Three Coulomb attractions of strengths 1, 4 and 6 between masses 1, 4 and 4

In the 3D continuum (ħ = 1), three particles with masses 1, 4 and 4 have
H = p₁²/2 + p₂²/8 + p₃²/8 − 1/r₁₂ − 4/r₁₃ − 6/r₂₃.
E is the bottom of the spectrum at zero total momentum, with no exchange symmetry imposed.

Final and intermediate bounds are rounded outwards (lower ones down, upper ones up), with their coefficients rounded in the safe direction. Gaps come from the printed bounds.

1. Pairs. If the momentum k is conjugate to a separation r, then ak² − g/r is a hydrogen atom, so at least −g²/(4a). A sum of such terms is at least the sum of their minima. If each particle splits its kinetic energy equally among its pairs, they get a = 5/16, 5/16, 1/8, and E ≥ −(1/(5/16) + 16/(5/16) + 36/(1/8))/4 = −85.6.

2. Pairs at zero total momentum. Each of these momenta is conjugate to its pair's separation, and is squared using p₁ + p₂ + p₃ = 0:
k₁₂ = 0.9p₁ − p₂/10, k₁₂² = 0.9p₁² + p₂²/10 − 0.09p₃²
k₁₃ = 0.95p₁ − p₃/20, k₁₃² = 0.95p₁² − 0.0475p₂² + p₃²/20
k₂₃ = 0.55p₂ − 0.45p₃, k₂₃² = −0.2475p₁² + 0.55p₂² + 0.45p₃²
The kinetic energy is at least 0.118k₁₂² + 0.478k₁₃² + 0.247k₂₃², term by term:
p₁²: 0.9·0.118 + 0.95·0.478 − 0.2475·0.247 ≤ 1/2
p₂²: 0.1·0.118 − 0.0475·0.478 + 0.55·0.247 ≤ 1/8
p₃²: −0.09·0.118 + 0.05·0.478 + 0.45·0.247 ≤ 1/8
So E ≥ −(1/0.118 + 16/0.478 + 36/0.247)/4 ≥ −46.93.

3. Local energy. The positive ψ = exp(−0.8r₁₂ − 3.2r₁₃ − 12r₂₃) cancels every 1/r, and by Barta's inequality E is at least the least value of
Hψ/ψ = −0.4 − 6.4 − 36 − 2.56·cos θ₁ − 2.4·cos θ₂ − 9.6·cos θ₃,
where θᵢ is the triangle's angle at i. With unit vectors eᵢ along the opposite sides, taken round the triangle, Σ wᵢ cos θᵢ = w₁w₂w₃(Σ 1/wᵢ² − |Σ eᵢ/wᵢ|²)/2. Dropping the square leaves (9.6·2.56/2.4 + 9.6·2.4/2.56 + 2.56·2.4/9.6)/2 = 9.94. So E ≥ −52.74.

4. A trial state. Any state's mean energy bounds E from above. Put r₁₂ = x + y, r₁₃ = x + z, r₂₃ = y + z, with volume r₁₂r₁₃r₂₃ dx dy dz. For the weight exp(−αx − βy − γz), let Π = αβγ. In units of 1/Π³, the overlap (the integral of 1) is 2(α + β + γ)(αβ + αγ + βγ) − 4Π, and the integral of 1/r₁₂ is 2α²β² + (α + β + γ)Π. By parts, ψ = e^(−F) has ⟨p²⟩ = ⟨∇²F⟩/2. Take ψ = exp(−r₁₂/2 − r₁₃ − 4r₂₃).
ψ² has (α, β, γ) = (3, 9, 10), Π = 270 and overlap 2·22·147 − 4·270 = 5388. 1/r₁₂ gives 2·27² + 5940 = 7398, 1/r₁₃ gives 2·30² + 5940 = 7740 and 1/r₂₃ gives 2·90² + 5940 = 22140.
Then p₁² gives (1/2)·7398 + 7740 = 11439, p₂² gives (1/2)·7398 + 4·22140 = 92259 and p₃² gives 7740 + 4·22140 = 96300. The kinetic energy is (1/2)·11439 + (1/8)·92259 + (1/8)·96300 = 234315/8 and the net attraction is 7398 + 4·7740 + 6·22140 = 171198.
Multiplying the exponents by λ gives ⟨H⟩ ≤ 5.4361λ² − 31.773λ. At λ ≈ 2.922, E ≤ −31.773²/(4·5.4361) ≤ −46.42.

Result: −46.93 ≤ E ≤ −46.42. Relative to the trial state's total binding, 46.42, the gaps are 84.4% (equal shares), 1.1% (tuned shares) and 13.6% (local energy). A large basis gives −46.50 (uncertified), 0.43 above the lower bound and 0.08 below the upper.

In the trial state at λ = 2.922, ⟨p₁²⟩ ≈ 18.127, ⟨p₂²⟩ ≈ 146.20 and ⟨p₃²⟩ ≈ 152.60. The pair terms of step 2 then average:
12: 0.118·17.200 − 4.0121 ≈ −1.98, against the minimum −2.12
13: 0.478·17.906 − 4·4.1975 ≈ −8.23, against the minimum −8.37
23: 0.247·144.59 − 6·12.007 ≈ −36.33, against the minimum −36.44

Second case. Three particles with masses 1, 4 and 4 have
H = p₁²/2 + p₂²/8 + p₃²/8 − 1/r₁₂ − 6/r₁₃ − 1/r₂₃.

1. Pairs. If each particle splits its kinetic energy equally among its pairs, they get a = 5/16, 5/16, 1/8, and E ≥ −(1/(5/16) + 36/(5/16) + 1/(1/8))/4 = −31.6.

2. Pairs at zero total momentum.
k₁₂ = p₁/3 − 2p₂/3, k₁₂² = p₁²/3 + 2p₂²/3 − 2p₃²/9
k₁₃ = 3p₁/4 − p₃/4, k₁₃² = 3p₁²/4 − 3p₂²/16 + p₃²/4
k₂₃ = 0.9p₂ − p₃/10, k₂₃² = −0.09p₁² + 0.9p₂² + p₃²/10
The kinetic energy is at least 0.177k₁₂² + 0.603k₁₃² + 0.133k₂₃², term by term:
p₁²: (1/3)·0.177 + (3/4)·0.603 − 0.09·0.133 ≤ 1/2
p₂²: (2/3)·0.177 − (3/16)·0.603 + 0.9·0.133 ≤ 1/8
p₃²: −(2/9)·0.177 + (1/4)·0.603 + 0.1·0.133 ≤ 1/8
So E ≥ −(1/0.177 + 36/0.603 + 1/0.133)/4 ≥ −18.22.

3. Local energy. The positive ψ = exp(−0.8r₁₂ − 4.8r₁₃ − 2r₂₃) cancels every 1/r, and by Barta's inequality E is at least the least value of
Hψ/ψ = −0.4 − 14.4 − 1 − 3.84·cos θ₁ − 0.4·cos θ₂ − 2.4·cos θ₃,
where θᵢ is the triangle's angle at i. With unit vectors eᵢ along the opposite sides, taken round the triangle, Σ wᵢ cos θᵢ = w₁w₂w₃(Σ 1/wᵢ² − |Σ eᵢ/wᵢ|²)/2. Here that vector's length is at least 5/2 − 25/96 − 5/12 ≥ 0, so the cosine terms are largest on a line with particle 2 in the middle, where they give 3.84 + 2.4 − 0.4 = 5.84. So E ≥ −21.64.

4. A trial state. Take ψ = exp(−r₁₂/2 − 5r₁₃/2 − 3r₂₃/2).
ψ² has (α, β, γ) = (6, 4, 8), Π = 192 and overlap 2·18·104 − 4·192 = 2976. 1/r₁₂ gives 2·24² + 3456 = 4608, 1/r₁₃ gives 2·48² + 3456 = 8064 and 1/r₂₃ gives 2·32² + 3456 = 5504.
Then p₁² gives (1/2)·4608 + (5/2)·8064 = 22464, p₂² gives (1/2)·4608 + (3/2)·5504 = 10560 and p₃² gives (5/2)·8064 + (3/2)·5504 = 28416. The kinetic energy is (1/2)·22464 + (1/8)·10560 + (1/8)·28416 = 16104 and the net attraction is 4608 + 6·8064 + 5504 = 58496.
Multiplying the exponents by λ gives ⟨H⟩ ≤ 5.4113λ² − 19.655λ. At λ ≈ 1.816, E ≤ −19.655²/(4·5.4113) ≤ −17.84.

Result: −18.22 ≤ E ≤ −17.84. Relative to the trial state's total binding, 17.84, the gaps are 77.1% (equal shares), 2.1% (tuned shares) and 21.3% (local energy). A large basis gives −17.88 (uncertified).

Since ⟨k²⟩ ≥ ⟨1/r⟩², step 2 also shows that the true ground state has Σ a(⟨1/r⟩ − g/(2a))² ≤ 18.22 − 17.84 = 0.38. Hence
⟨1/r₁₂⟩ lies within √(0.38/0.177) of 1/(2·0.177), so between 1.35 and 4.30; the trial state has 2.81.
⟨1/r₁₃⟩ lies within √(0.38/0.603) of 6/(2·0.603), so between 4.18 and 5.77; the trial state has 4.92.
⟨1/r₂₃⟩ lies within √(0.38/0.133) of 1/(2·0.133), so between 2.06 and 5.45; the trial state has 3.36.